Be₂⁷⁺ at a bond length of 0.8, lowest σu state: bounding the mean square of z from both sides by a moment bootstrap

An electron moves around two fixed nuclei on the z axis: A, of charge 4, at z = −0.4, and B, of charge 4, at z = 0.4. Its distances are a from A and b from B. E is the lowest level with angular momentum 0 about the z axis that is odd in z. In atomic units, without the constant Coulomb energy between A and B,
  H = −∇²/2 + V, with V = −4/a − 4/b.
Take it as known from a trial state that E ≤ −11.2354. The trial state's other means are not bounds, however. The task is to bound the mean square of z in the exact state, without a basis set.

Use the prolate spheroidal coordinates λ = 5(a + b)/4 and μ = 5(a − b)/4, and let p = λ² − μ², so that λ ≥ 1, −1 ≤ μ ≤ 1 and V = −20λ/p. The lowest state is unique and has no nodes beyond those that its symmetry forces, so it is χ times a function of λ and μ that is even in μ, where χ = z. As ∇²χ = 0, ∇²(χf) = χΔf, where Δf = ∇²f + 2∇χ·∇f/χ. Then
  |∇λ|² = 25(λ² − 1)/(4p), |∇μ|² = 25(1 − μ²)/(4p), ∇λ·∇μ = 0, Δλ = 25λ/p − 25/(2λp), Δμ = 25/(2μp) − 25μ/p.
The quantity to bound is the mean of O = 4λ²μ²/25. In the trial state, which comes from a large variational calculation, this mean is about 0.26 (computed).

Let ψ be the lowest state, ⟨X⟩ the mean of X with weight |ψ|², and g = ∇ ln(ψ/χ). For any function f, ⟨f(H − E)⟩ = 0, which after integrating by parts reads
  ⟨f|g|²/2 + f(V − E) − Δf/4⟩ = 0.
For any vector field Y, integrating by parts gives
  ⟨Y·g + div Y/2⟩ = 0,
where div includes the weight |χ|², so that div(h∇v) = ∇h·∇v + hΔv. Here Y and ∇f must stay bounded near the charges, have no jumps, and grow at most like a power, so that no boundary term is left. The bootstrap keeps a few of these identities, forgets that they come from a wave function, and allows any probability distribution of the configuration and of g that satisfies them. The bound is the most extreme mean of any allowed distribution. An identity that this distribution already satisfies can't improve it alone. One that it violates may not either, if other distributions tie with it. To prove a bound, add the identities with multipliers, so that f and Y become sums. Completing the square in g gives
  ⟨f(V − E) − Δf/4 + div Y/2 − |Y|²/(2f)⟩ ≤ 0, provided that f ≥ 0.
As f ≥ 0, this stays true with E raised to −11.2354. Call the function in these brackets U. Then if O + U ≥ C everywhere, ⟨O⟩ ≥ C, and if O − U ≤ C everywhere, ⟨O⟩ ≤ C. “Proved” means that this was verified rigorously for all configurations by Bernstein subdivision. Proved bounds are rounded outwards. Limits are for ε → 0⁺, and a vanishing probability can still add to a mean that is large there. The distributions are rounded, so they meet even the kept identities only to within about 3% of their terms.

Each round scans a list of 26 simple identities for single additions, taking each f with its matching Y. It also looks for groups, by adding all the identities up to some degree and, if they gain, dropping the least useful in turn. It sets aside additions that gain too little, are numerically doubtful, or would bring more than 6 new identities or 14 in all. Of the rest it keeps the one with the largest estimate of ln(old gap/new gap)/(n + 1), even if another has a better bound. Here n is the number of identities added, and the gap is to the trial state's mean of O. Any other additions shown are picked afterwards, and only if their bounds are worse and don't nearly tie. The tests on the distributions also come afterwards, and play no part in the choice.

First the lower bound. Start with (1) and (2):
  (1) f = 1: ⟨|g|²⟩/2 − 20⟨λ/p⟩ − E = 0.
  (2) Y = ∇λ: ⟨∇λ·g⟩ + 25⟨λ/p⟩/2 − 25⟨1/(λp)⟩/4 = 0.
These alone give nothing beyond the range of O itself (computed).

Round 1. Some of the candidate identities:
  (3) Y = μ∇μ: ⟨μ∇μ·g⟩ + 75⟨1/p⟩/8 − 125⟨μ²/p⟩/8 = 0.
  (4) Y = μ²∇λ: ⟨μ²∇λ·g⟩ + 25⟨λμ²/p⟩/2 − 25⟨μ²/(λp)⟩/4 = 0.
  (5) f = λ: ⟨λ|g|²⟩/2 + 25⟨1/(λp)⟩/8 − 25⟨λ/p⟩/4 − 20⟨λ²/p⟩ − E⟨λ⟩ = 0.
  (6) Y = λ∇λ: ⟨λ∇λ·g⟩ + 125⟨λ²/p⟩/8 − 75⟨1/p⟩/8 = 0.
Adding identities to those kept so far would give (computed):
  (3): no gain (meaning under about 1% of what is left to gain)
  (4): ⟨O⟩ ≥ 0.073
  (5) and (6): ⟨O⟩ ≥ 0.023
Keep (4). With f = 0.035 and Y = (0.06 + 0.054μ²)∇λ, ⟨O⟩ ≥ 0.068 is proved.
The allowed distribution with the smallest ⟨O⟩ is about this one (computed), which no wave function has:
  probability 0.47 at λ = 1, μ = 0 (between A and B, in the midplane), with g = −1.71∇λ
  probability 0.27 at λ = 1/ε + 1, μ = 0 (far away, in the midplane), with g = −1.71∇λ
  probability 0.26 at λ = 1.32, μ = 1 (on the axis, 0.13 from B), with g = −3.26∇λ
  probability 0.35ε at λ = 1 + ε, μ = 1 (at B), with g = −3.26∇λ

Round 2. Some of the candidate identities, tested on this distribution with E = −11.2354:
  (7) Y = μ³∇μ: ⟨μ³∇μ·g⟩ + 125⟨μ²/p⟩/8 − 175⟨μ⁴/p⟩/8 = 0.
    Here the left side is 0 + 8.2 − 11.5 ≈ −3.3.
  (3) as above.
    Here the left side is 0 + 9.33 − 8.21 ≈ 1.12.
  (8) f = μ⁴: ⟨μ⁴|g|²⟩/2 − 125⟨μ²/p⟩/4 + 175⟨μ⁴/p⟩/4 − 20⟨λμ⁴/p⟩ − E⟨μ⁴⟩ = 0.
    Here the left side is 8.6 − 16.4 + 23.0 − 12.7 + 2.9 ≈ 5.4.
  (9) Y = μ⁴∇λ: ⟨μ⁴∇λ·g⟩ + 25⟨λμ⁴/p⟩/2 − 25⟨μ⁴/(λp)⟩/4 = 0.
    Here the left side is −5.30 + 7.97 − 2.75 ≈ −0.08.
  (10) f = λ²: ⟨λ²|g|²⟩/2 + 75⟨1/p⟩/8 − 125⟨λ²/p⟩/8 − 20⟨λ³/p⟩ − E⟨λ²⟩ = 0.
    Here the left side tends to +∞.
  (11) Y = λ²∇λ: ⟨λ²∇λ·g⟩ + 75⟨λ³/p⟩/4 − 25⟨λ/p⟩/2 = 0.
    Here the left side tends to −∞.
  (5) as above.
    Here the left side tends to +∞.
  (6) as above.
    Here the left side tends to −∞.
Adding identities to those kept so far would give (computed):
  (7): ⟨O⟩ ≥ 0.095
  (3): ⟨O⟩ ≥ 0.075
  (8) and (9): ⟨O⟩ ≥ 0.130
  (10) and (11): ⟨O⟩ ≥ 0.094
  (5) and (6): ⟨O⟩ ≥ 0.093
Keep (8) and (9). Leaving one of them out would give, for example (computed):
  (8) alone: ⟨O⟩ ≥ 0.106
  (9) alone: no gain
With f = 0.0666 + 0.018μ⁴ and Y = (0.115 + 0.15μ² − 0.03μ⁴)∇λ, ⟨O⟩ ≥ 0.127 is proved.
The allowed distribution with the smallest ⟨O⟩ is about this one (computed), which no wave function has:
  probability 0.46 at λ = 1, μ = 0.37 (between A and B, 0.25 from B), with g = −2.02∇λ
  probability 0.32 at λ = 1.73, μ = 0.88 (0.34 from B), with g = −2.75∇λ
  probability 0.22 at λ = 1/ε + 1, μ = 0 (far away, in the midplane), with g = −1.73∇λ
  probability 0.44ε at λ = 1 + ε, μ = 1 (at B), with g = −2.78∇λ

Round 3. Some of the candidate identities, tested on this distribution with E = −11.2354:
  (10) as above.
    Here the left side tends to +∞.
  (11) as above.
    Here the left side tends to −∞.
  (12) f = μ²: ⟨μ²|g|²⟩/2 − 75⟨1/p⟩/8 + 125⟨μ²/p⟩/8 − 20⟨λμ²/p⟩ − E⟨μ²⟩ = 0.
    Here the left side is 5.26 − 8.41 + 6.32 − 9.72 + 3.49 ≈ −3.06.
  (3) as above.
    Here the left side is 0 + 8.41 − 6.32 ≈ 2.09.
  (13) Y = λμ∇μ: ⟨λμ∇μ·g⟩ + 75⟨λ/p⟩/8 − 125⟨λμ²/p⟩/8 = 0.
    Here the left side is 0 + 9.40 − 7.60 ≈ 1.80.
  (5) as above.
    Here the left side tends to +∞.
Adding identities to those kept so far would give (computed):
  (10) and (11): ⟨O⟩ ≥ 0.166
  (12): ⟨O⟩ ≥ 0.161
  (3): ⟨O⟩ ≥ 0.150
  (13): ⟨O⟩ ≥ 0.144
  (5): ⟨O⟩ ≥ 0.167
Keep (5). With f = 0.0486 + 0.004λ + 0.013μ⁴ and Y = (0.105 + 0.09μ² − 0.009μ⁴)∇λ, ⟨O⟩ ≥ 0.165 is proved.
One more round was tried, but did not end in a better proved bound.

Now the upper bound. Start with (1) and (2).
No bound is found with these alone, so the search first adds (14) and (15):
  (14) f = λ³: ⟨λ³|g|²⟩/2 + 75⟨λ/p⟩/4 − 225⟨λ³/p⟩/8 − 20⟨λ⁴/p⟩ − E⟨λ³⟩ = 0.
  (15) Y = λ³∇λ: ⟨λ³∇λ·g⟩ + 175⟨λ⁴/p⟩/8 − 125⟨λ²/p⟩/8 = 0.
With f = 0.009λ³ − 0.007 and Y = (0.009 + 0.015λ³)∇λ, ⟨O⟩ ≤ 0.64 is proved.

Round 1. Some of the candidate identities:
  (16) Y = λ²μ∇μ: ⟨λ²μ∇μ·g⟩ + 75⟨λ²/p⟩/8 − 125⟨λ²μ²/p⟩/8 = 0.
Adding identities to those kept so far would give (computed):
  (16): ⟨O⟩ ≤ 0.34
  (5) and (6): ⟨O⟩ ≤ 0.59
  (3): ⟨O⟩ ≤ 0.48
  (11): ⟨O⟩ ≤ 0.61
Keep (16). With f = 0.023 + 0.0107λ³ and Y = (0.07 + 0.02λ³)∇λ − 0.037λ²μ∇μ, ⟨O⟩ ≤ 0.339 is proved.
The allowed distribution with the largest ⟨O⟩ is about this one (computed), which no wave function has:
  probability 0.69 at λ = 1.46, μ = 0.77 (0.28 from B), with g = −2.35∇λ + 1.08∇μ
  probability 0.21 at λ = 2.34, μ = 1 (on the axis, 0.54 from B), with g = −2.04∇λ + 1.27∇μ
  probability 0.1 at λ = 1, μ = 0.87 (between A and B, 0.052 from B), with g = −2.67∇λ + 0.955∇μ
  probability 0.072ε³ at λ = 1/ε + 1, μ = 1 (far away, on the axis, on the side of B), with g = −1.87∇λ

Round 2. Some of the candidate identities, tested on this distribution with E = −11.2354:
  (17) Y = λ²μ²∇λ: ⟨λ²μ²∇λ·g⟩ + 75⟨λ³μ²/p⟩/4 − 25⟨λμ²/p⟩/2 = 0.
    Here the left side is −24.1 + 32.6 − 10.1 ≈ −1.6.
  (6) as above.
    Here the left side is −17.1 + 25.4 − 8.5 ≈ −0.2.
  (3) as above.
    Here the left side is 1.47 + 8.50 − 9.75 ≈ 0.22.
  (18) f = λ²μ²: ⟨λ²μ²|g|²⟩/2 − 75⟨λ²/p⟩/8 + 75⟨μ²/p⟩/8 − 20⟨λ³μ²/p⟩ − E⟨λ²μ²⟩ = 0.
    Here the left side is 27.1 − 15.2 + 5.9 − 34.8 + 23.6 ≈ 6.6.
Adding identities to those kept so far would give (computed):
  (6): ⟨O⟩ ≤ 0.335
  (3): ⟨O⟩ ≤ 0.335
  (17) and (18): ⟨O⟩ ≤ 0.295
Keep (17) and (18). Leaving one of them out would give, for example (computed):
  (17) alone: ⟨O⟩ ≤ 0.332
  (18) alone: ⟨O⟩ ≤ 0.320
With f = −0.0014 + 0.00512λ³ + 0.0134λ²μ² and Y = (0.018 + 0.0097λ³ + 0.02λ²μ²)∇λ − 0.015λ²μ∇μ, ⟨O⟩ ≤ 0.297 is proved.
The allowed distribution with the largest ⟨O⟩ is about this one (computed), which no wave function has:
  probability 0.703 at λ = 1.38, μ = 0.59 (0.32 from B), with g = −2.71∇λ + 0.8∇μ
  probability 0.27 at λ = 2.23, μ = 1 (on the axis, 0.49 from B), with g = −1.84∇λ + 0.611∇μ
  probability 0.027 at λ = 1.03, μ = 1 (on the axis, 0.012 from B), with g = −2.71∇λ + 0.864∇μ
  probability 0.35ε³ at λ = 1/ε + 1, μ = 1 (far away, on the axis, on the side of B), with g = −1.89∇λ

Round 3. Some of the candidate identities, tested on this distribution with E = −11.2354:
  (12) as above.
    Here the left side is 6.9 − 9.0 + 10.4 − 16.5 + 6.1 ≈ −2.1.
  (4) as above.
    Here the left side is −6.0 + 10.3 − 3.6 ≈ 0.7.
  (3) as above.
    Here the left side is 0.9 + 9.0 − 10.4 ≈ −0.5.
Adding identities to those kept so far would give (computed):
  (3): ⟨O⟩ ≤ 0.290
  (4) and (12): ⟨O⟩ ≤ 0.274
Keep (4) and (12). Leaving one of them out would give, for example (computed):
  (12) alone: ⟨O⟩ ≤ 0.285
  (4) alone: ⟨O⟩ ≤ 0.280
With f = 0.01998 − 0.007μ² + 0.00211λ³ + 0.021λ²μ² and Y = (0.0418 + 0.03μ² + 0.004λ³ + 0.03λ²μ²)∇λ − 0.02λ²μ∇μ, ⟨O⟩ ≤ 0.2745 is proved.
The allowed distribution with the largest ⟨O⟩ is about this one (computed), which no wave function has:
  probability 0.554 at λ = 1.56, μ = 0.56 (0.40 from B), with g = −2.13∇λ + 0.652∇μ
  probability 0.33 at λ = 1.6, μ = 1 (on the axis, 0.24 from B), with g = −2.19∇λ + 0.679∇μ
  probability 0.1 at λ = 1, μ = 0.84 (between A and B, 0.064 from B), with g = −2.76∇λ + 0.53∇μ
  probability 0.016 at λ = 4.8, μ = 1 (on the axis, 1.5 from B), with g = −1.65∇λ + 0.631∇μ

Round 4. Some of the candidate identities, tested on this distribution with E = −11.2354:
  (5) as above.
    Here the left side is 17.3 + 2.0 − 6.8 − 30.7 + 17.6 ≈ −0.6.
  (6) as above.
    Here the left side is −15.8 + 24.0 − 7.6 ≈ 0.6.
  (13) as above.
    Here the left side is 0.9 + 10.2 − 11.1 ≈ 0.0.
  (3) as above.
    Here the left side is 0.69 + 7.62 − 8.34 ≈ −0.03.
  (11) as above.
    Here the left side is −27.5 + 42.7 − 13.6 ≈ 1.6.
Adding identities to those kept so far would give (computed):
  (5) and (6): ⟨O⟩ ≤ 0.2689
  (13): no gain
  (3): ⟨O⟩ ≤ 0.2738
  (11): ⟨O⟩ ≤ 0.2676
Keep (11). With f = 0.0122 − 0.005μ² + 0.003786λ³ + 0.0196λ²μ² and Y = (0.0255 + 0.0064λ² + 0.026μ² + 0.0071λ³ + 0.025λ²μ²)∇λ − 0.019λ²μ∇μ, ⟨O⟩ ≤ 0.2679 is proved.

Together, 0.165 ≤ ⟨O⟩ ≤ 0.2679.